The occupation of 2a₂″ in InH₃ from density matrices under an energy cap

InH₃ is trigonal planar, in the yz plane with one bond along z. It has In–H = 1.74 Å. Ĥ is the Coulomb Hamiltonian of 6 electrons (18 more are frozen) in 7 orbitals: 3a₁′² 3e′⁴ of Hartree–Fock (RHF) in def2-TZVP (whose core potential replaces a further 28 electrons, not counted in the labels), and the span of their 4 most occupied MP2 natural virtuals. Its rounded integrals define a finite-basis problem, not the continuum one. Energies are in mEh, with totals counted from E(RHF) = −190.914 Eh. The Fock levels are 3a₁′ −559, 3e′ −405, 2a₂″ 237, 4a₁′ 326 and 4e′ 454. Percentages are uncertified weights of vectors in excitations i → a of the RHF determinant (only the largest are listed).

ψ is the lowest of 152 ¹A₁ states (in C₂v), and A is the occupation of 2a₂″, the number of electrons in that orbital. Operators are projected on these states. Enclose ⟨A⟩ in ψ by semidefinite programs over the 245 elements of the one- and two-electron density matrices, given the electron number N, the spin S and an upper bound U on the energy. Bounds are rounded outwards. Widths are taken from the printed bounds; other table entries, intermediate steps and diagnostics use unrounded values.

The one-electron matrix of A has the rounded eigenvalues 0 (×6), 1. Filling the unrounded ones from either end with 3 pairs gives A₋ = 0 ≤ A ≤ A₊ = 2. Every state has ⟨O†O⟩ ≥ 0 for O ~ aa (D), a†a† (Q) and a†a (G), and ⟨O†O + OO†⟩ ≥ 0 for aaa (T1) and a†aa (T2). For O ~ a†a that keep its spin and spatial symmetry, the eigenstate ψ also obeys 7 Brillouin equations ⟨[Ĥ, O]⟩ = 0 (B) and, being the lowest, stability, ⟨[O†, [Ĥ, O]]⟩ ≥ 0 (St). So ⟨A⟩ lies between the extremes of A over all density matrices that pass these tests and have ⟨Ĥ⟩ ≤ U; no gap is needed. With U = −42.38, from full CI, verified dual solutions give these intervals, whose widths are in units of 0.00441, the distance from RHF's 0 to the uncertified true 0.00441:
conditions | largest block | seconds | energy ≥ | ⟨A⟩ | width
D and occupations ≤ 2 | 14 | 0.11 | −1078 | [A₋, 1.79] | 410
DQ | 14 | 0.18 | −84 | [A₋, 0.25] | 57
DQG | 21 | 0.27 | −50.6 | [A₋, 0.048] | 11
DQG + B | 21 | 0.28 | −50.6 | [A₋, 0.048] | 11
DQG + T1 + T2 | 124 | 4.7 | −42.471 | [0.0029, 0.0064] | 0.79
DQG + T1 + T2 + B | 124 | 4.5 | −42.471 | [0.0029, 0.0064] | 0.79

B removes under 3% of the DQG width. It cannot raise the energy bound, since the relaxed set is closed under orbital rotations. T1 and T2 take the distance from that bound to U from 8.22 to 0.091, for which a square-root law predicts a width of 0.048×√(0.091/8.22) ≈ 0.0051; it is 0.0035. Keeping occupations between 0 and 2, DQG + B gives [A₋, 0.11] without D, [A₋, 0.074] without Q and [A₋, 0.25] without G.

On states of this N and S, with the squares O†O sorted by O's spin, the DQG certificate reads, with rounded multipliers, 0.048 − A ⪰ 0.00332(U − Ĥ) + squares, whose mean in ψ includes 27% from triplet G, 26% from singlet Q and 22% from singlet D. DQG's extreme one-electron density matrices (uncertified) differ most in:
element | of A | at the minimum | in ψ | at the maximum
2a₂″ | 1 | 0.000 | 0.004 | 0.048
3a₁′ | 0 | 1.971 | 1.981 | 1.954
3a₁′–4a₁′ | 0 | 0.025 | 0.018 | 0.035
3e′ (one orbital) | 0 | 1.958 | 1.970 | 1.949
The minimum has |⟨[Ĥ, O]⟩| = 0.72 for the rotation of 3a₁′ into 4a₁′, and a violated doublet T2 condition, led by a†(3e′) a(3a₁′) a(4a₁′). The maximum has a violated doublet T2 condition, led by a†(3a₁′) a(3e′) a(3e′).

Looser caps give these intervals, beside the extremes over genuine states under the same cap:
cap U | all ¹A₁ states (uncertified) | DQG | DQG + B | DQG + B + St
none | – | [A₋, A₊] | [A₋, A₊] | [A₋, A₊]
0 (RHF) | [0.00, 0.13] | [A₋, 0.18] | [A₋, 0.18] | [A₋, 0.18]
−41.1 (CISD) | [0.0003, 0.013] | [A₋, 0.053] | [A₋, 0.053] | [A₋, 0.053]
−42.38 (full CI) | [0.0038, 0.0050] | [A₋, 0.048] | [A₋, 0.048] | [A₋, 0.048]